Which excitation classes a density-matrix bound needs: H₂GeS with Ge–S at 2.4 Å, (8e, 8o)

The model geometry is planar C2v, with these bond lengths in Å: Ge–S 2.03; each Ge–H 1.54. Angle: H1–Ge–H2 111°. From there Ge–S is set to 2.4 Å, the pieces moving rigidly. H is the Coulomb Hamiltonian of 8 electrons in the 8 natural orbitals of a ¹A₁ CASSCF/def2-SVP solution, with 21 inner orbitals (11 a₁, 1 a₂, 4 b₁, 5 b₂) kept full. This finite model is defined by its integrals in double precision, and its lower bounds say nothing about the continuum.

Orbitals (C2v labels; main atomic weights):
1 (a₁): σ(Ge–H); Ge 4s 49%, H 1s 42%
2 (b₂): σ(Ge–H); H 1s 59%, Ge 4p 39%
3 (a₁): σ(Ge–S); S 3p 55%, Ge 4p 29%
4 (b₁): π(Ge–S); S 3p 69%, Ge 4p 31%
5 (b₁): π*(Ge–S); Ge 4p 67%, S 3p 32%
6 (a₁): σ*(Ge–S); S 3p 37%, Ge 4s 32%
7 (a₁): σ*(Ge–S, Ge–H); Ge 4p 44%, H 1s 36%
8 (b₂): σ*(Ge–H); Ge 4p 54%, H 1s 40%

The determinant Φ with occupations |22220000⟩ lies at −2473.6067 hartree. E is H's lowest singlet eigenvalue, in millihartree (mEh) from there, and −E will be called the correlation energy. If operators are sorted by whether each index is filled or empty in Φ, which classes tighten the lower bound?

Energy bounds are rounded outwards (lower ones down, upper ones up). The gaps and percentages that follow come from the printed numbers.

⟨H⟩ is linear in the one- and two-electron density matrices (the moments), so its minimum under conditions that every state obeys is a lower bound, here certified in interval arithmetic. The minimizing moments are called the optimum. With annihilators a, occupations n = a†a and their total N, ⟨B†B⟩ ≥ 0 for any linear combination B of monomials aa (D), a†a† (Q) or a†a (G). For aaa (T1) or a†aa (T2), the three-electron terms cancel in ⟨B†B + BB†⟩ ≥ 0. The moments are spin-invariant, and obey the sum rules ⟨X(N − 8)⟩ = ⟨XS_z⟩ = 0 for X = 1 or a†a.

Full CI (492 ¹A₁ functions) gives a state Ψ with the leading weights |22220000⟩ 0.874, |22202000⟩ 0.050, |22111100⟩ 0.027, |22020200⟩ 0.011, |11220101⟩ 0.0042, |11220011⟩ 0.0034 and occupations 1.980, 1.968, 1.933, 1.854, 0.147, 0.076, 0.023, 0.018. Ψ proves E ≤ −96.711 and is numerically exact, so a lower bound's gap to that is its own slack. DQG gives E ≥ −112.26 in 0.2 s, a gap of 15.549 mEh, or 16% of the correlation energy.

Write o for an annihilator on the filled orbitals 1, 2, 3 and 4, and v for one on the empty 5, 6, 7 and 8. The column Φ has ⟨B†B⟩, or ⟨B†B + BB†⟩, in Φ for a monomial B on distinct spin orbitals. Moments are uncertified. Barring one class of monomials from the B of DQG gives:
class | monomials | Φ | E ≥ without it | factor on the gap
oo (D) | C(8,2) = 28 | 1 | −115.48 | ×1.21
ov (D) | 8×8 = 64 | 0 | −114.69 | ×1.16
vv (D) | C(8,2) = 28 | 0 | −116.01 | ×1.24
o†o† (Q) | C(8,2) = 28 | 0 | −116.8 | ×1.29
o†v† (Q) | 8×8 = 64 | 0 | −114.36 | ×1.14
v†v† (Q) | C(8,2) = 28 | 1 | −116.64 | ×1.28
o†o (G) | 8×8 = 64 | 0 | −209.7 | ×7.27
o†v (G) | 8×8 = 64 | 0 | −312 | ×13.8
v†o (G) | 8×8 = 64 | 1 | −301 | ×13.1
v†v (G) | 8×8 = 64 | 0 | −202.3 | ×6.79

Without vv, the optimum violates D, for example on orbitals 4 [π(Ge–S)], 5 [π*(Ge–S)] and 8 [σ*(Ge–H)]. Take B₁ = a₅↓a₄↑ and B₂ = a₈↓a₈↑.
rounded mean of | Ψ | optimum
B₁†B₁ = n₄↑n₅↓ | 0.015 | 0.013
B₂†B₂ = n₈↑n₈↓ | 0.004 | 0.005
B₁†B₂ = a†₄↑a†₅↓a₈↓a₈↑ | 0.000 | 0.014
In the last column the cross term's size exceeds the Cauchy–Schwarz limit √(0.013×0.005) = 0.008. For B = B₁ − B₂, ⟨B†B⟩ = 0.013 + 0.005 − 2×0.014 = −0.010, against 0.019 in Ψ.

Without o†o†, the optimum violates Q, for example on orbitals 4 [π(Ge–S)] and 5 [π*(Ge–S)]. Take B₁ = a†₅↑a†₅↓ and B₂ = a†₄↑a†₄↓.
rounded mean of | Ψ | optimum
B₁†B₁ = (1−n₅↑)(1−n₅↓) = 1 − n₅↑ − n₅↓ + n₅↑n₅↓ | 0.910 | 0.909
B₂†B₂ = (1−n₄↑)(1−n₄↓) = 1 − n₄↑ − n₄↓ + n₄↑n₄↓ | 0.057 | 0.049
B₁†B₂ = a₅↓a₅↑a†₄↑a†₄↓ = a†₄↑a†₄↓a₅↓a₅↑ | −0.220 | −0.227
In the last column the cross term's size exceeds the Cauchy–Schwarz limit √(0.909×0.049) = 0.211. For B = B₁ + 4B₂, ⟨B†B⟩ = 0.909 + 16×0.049 − 8×0.227 = −0.123, against 0.062 in Ψ.

Without o†v, the optimum violates G, for example on orbitals 3 [σ(Ge–S)], 4 [π(Ge–S)], 5 [π*(Ge–S)] and 6 [σ*(Ge–S)]. Take B₁ = a†₅↓a₄↓, B₂ = a†₄↑a₅↑ and B₃ = a†₃↑a₆↑.
rounded mean of | Ψ | optimum
B₁†B₁ = n₄↓(1−n₅↓) = n₄↓ − n₄↓n₅↓ | 0.922 | 0.806
B₂†B₂ = (1−n₄↑)n₅↑ = n₅↑ − n₄↑n₅↑ | 0.069 | 0.179
B₃†B₃ = (1−n₃↑)n₆↑ = n₆↑ − n₃↑n₆↑ | 0.027 | 0.168
B₁†B₂ = a†₄↓a₅↓a†₄↑a₅↑ = a†₄↑a†₄↓a₅↓a₅↑ | −0.220 | −0.361
B₁†B₃ = a†₄↓a₅↓a†₃↑a₆↑ = −a†₃↑a†₄↓a₆↑a₅↓ | 0.094 | 0.348
B₂†B₃ = a†₅↑a₄↑a†₃↑a₆↑ = −a†₃↑a†₅↑a₆↑a₄↑ | −0.032 | −0.002
For B = B₁ + B₂ − B₃, the last column gives ⟨B†B⟩ = 0.806 + 0.179 + 0.168 − 2×0.361 − 2×0.348 + 2×0.002 = −0.261, against 0.454 in Ψ.

Now add one three-index class to DQG. An eigenvalue is the least value of a condition's mean square over B with coefficients of norm 1, here at the DQG optimum (– if above −10⁻⁵).
class | monomials | Φ | eigenvalue | E ≥ | gap closed
ooo (T1) | C(8,3) = 56 | 1 | – | −112.26 | 0%
oov (T1) | C(8,2)×8 = 224 | 0 | −0.012 | −109.29 | 19%
ovv (T1) | 8×C(8,2) = 224 | 0 | −0.0075 | −108.91 | 22%
vvv (T1) | C(8,3) = 56 | 1 | – | −112.26 | 0%
o†oo (T2) | 8×C(8,2) = 224 | 0 | −0.0051 | −111.77 | 3.2%
o†ov (T2) | 8×8×8 = 512 | 0 | −0.010 | −108.39 | 25%
o†vv (T2) | 8×C(8,2) = 224 | 1 | – | −112.26 | 0%
v†oo (T2) | 8×C(8,2) = 224 | 1 | – | −112.26 | 0%
v†ov (T2) | 8×8×8 = 512 | 0 | −0.014 | −109.59 | 17%
v†vv (T2) | 8×C(8,2) = 224 | 0 | −0.0034 | −111.92 | 2.2%

Within o†ov, the DQG optimum violates T2, for example on orbitals 1 [σ(Ge–H)], 4 [π(Ge–S)] and 7 [σ*(Ge–S, Ge–H)]. Take B₁ = a†₁↓a₇↓a₄↑ and B₂ = a†₄↓a₇↓a₁↑ (braces are anticommutators).
rounded mean of | Ψ | DQG
{B₁†, B₁} = (1−n₁↓)n₄↑n₇↓ + n₁↓(1−n₄↑)(1−n₇↓) = n₁↓ − n₁↓n₄↑ − n₁↓n₇↓ + n₄↑n₇↓ | 0.0729 | 0.0798
{B₂†, B₂} = n₁↑(1−n₄↓)n₇↓ + (1−n₁↑)n₄↓(1−n₇↓) | 0.0067 | 0.0005
{B₁†, B₂} = −[n₇↓ + (1−n₇↓)]a†₄↑a†₄↓a₁↓a₁↑ = −a†₄↑a†₄↓a₁↓a₁↑ | −0.0054 | −0.0150
In the last column the cross term's size exceeds the Cauchy–Schwarz limit √(0.0798×0.0005) = 0.0063. For B = B₁ + 4B₂, ⟨B†B + BB†⟩ = 0.0798 + 16×0.0005 − 8×0.0150 = −0.0322, against 0.1369 in Ψ. Alone, this 2×2 block gives E ≥ −112.23, closing 0.2% of the gap.

Two classes in the same B also bring their cross terms. The best six of the 21 pairs within T1 or T2:
pair | their separate shares | E ≥ | gap closed
o†ov with v†ov | 25% and 17% | −105.80 | 42%
oov with ovv | 19% and 22% | −105.95 | 41%
o†ov with v†oo | 25% and 0% | −105.96 | 41%
ovv with ooo | 22% and 0% | −106.46 | 37%
o†vv with v†ov | 0% and 17% | −106.55 | 37%
oov with vvv | 19% and 0% | −106.72 | 36%

Across o†ov and v†ov, the DQG optimum violates T2, for example on orbitals 1 [σ(Ge–H)], 4 [π(Ge–S)], 5 [π*(Ge–S)] and 6 [σ*(Ge–S)]. Take B₁ = a†₆↓a₆↑a₁↑, B₂ = a†₁↓a₆↑a₁↑ and B₃ = a†₆↓a₅↑a₄↑, with {B₂†, B₃} = 0.
rounded mean of | Ψ | DQG
{B₁†, B₁} = n₁↑n₆↑(1−n₆↓) + (1−n₁↑)(1−n₆↑)n₆↓ = n₆↓ + n₁↑n₆↑ − n₁↑n₆↓ − n₆↑n₆↓ | 0.02077 | 0.02329
{B₂†, B₂} = n₁↑(1−n₁↓)n₆↑ + (1−n₁↑)n₁↓(1−n₆↑) | 0.00553 | 0.00080
{B₃†, B₃} = n₄↑n₅↑(1−n₆↓) + (1−n₄↑)(1−n₅↑)n₆↓ | 0.00303 | 0.00055
{B₁†, B₂} = −[n₁↑n₆↑ − (1−n₁↑)(1−n₆↑)]a†₁↓a₆↓ = (1 − n₁↑ − n₆↑)a†₁↓a₆↓ | −0.00029 | −0.00337
{B₁†, B₃} = [(1−n₆↓) + n₆↓]a†₁↑a†₆↑a₅↑a₄↑ = a†₁↑a†₆↑a₅↑a₄↑ | 0.00184 | 0.00392
For B = B₁ + 2B₂ − 3B₃, the last column gives ⟨B†B + BB†⟩ = 0.02329 + 4×0.00080 + 9×0.00055 − 4×0.00337 − 6×0.00392 = −0.00556, against 0.05796 in Ψ. Alone, this 3×3 block gains next to nothing.

Across oov and ovv, the DQG optimum violates T1, for example on orbitals 1 [σ(Ge–H)], 5 [π*(Ge–S)] and 7 [σ*(Ge–S, Ge–H)]. Take B₁ = a₅↑a₁↓a₁↑ and B₂ = a₇↓a₅↑a₁↑.
rounded mean of | Ψ | DQG
{B₁†, B₁} = n₁↑n₁↓n₅↑ + (1−n₁↑)(1−n₁↓)(1−n₅↑) = 1 − n₁↑ − n₁↓ − n₅↑ + n₁↑n₁↓ + n₁↑n₅↑ + n₁↓n₅↑ | 0.0735 | 0.0705
{B₂†, B₂} = n₁↑n₅↑n₇↓ + (1−n₁↑)(1−n₅↑)(1−n₇↓) | 0.0066 | 0.0000
{B₁†, B₂} = −[n₁↑n₅↑ − (1−n₁↑)(1−n₅↑)]a†₁↓a₇↓ = (1 − n₁↑ − n₅↑)a†₁↓a₇↓ | −0.0013 | −0.0079
In the last column B₂ has a mean square of about zero, which by Cauchy–Schwarz leaves no room for such a cross term. For B = B₁ + 6B₂, ⟨B†B + BB†⟩ = 0.0705 + 36×0.0000 − 12×0.0079 = −0.0243, against 0.2955 in Ψ. Alone, this 2×2 block gains next to nothing.

From the best pair, classes are added according to the eigenvalue that they expose at the last optimum.
added | eigenvalue | spin-adapted operators | E ≥ | gap over −E | DQG gap closed | seconds
o†ov, v†ov | −0.014 | 384 | −105.80 | 9.4% | 42% | 0.6
v†oo | −0.0090 | 472 | −103.15 | 6.7% | 59% | 0.7
v†vv | −0.0031 | 560 | −100.11 | 3.5% | 78% | 1.1
o†vv | −0.0016 | 648 | −99.42 | 2.8% | 83% | 1.2
o†oo | −0.00097 | 736 | −97.541 | 0.86% | 95% | 1.8
ooo, oov, ovv, vvv | not calculated | 960 | −97.540 | 0.86% | 95% | 2.0

With 40% of the operators, o†ov and v†ov bring 44% of what all of T1 and T2 bring.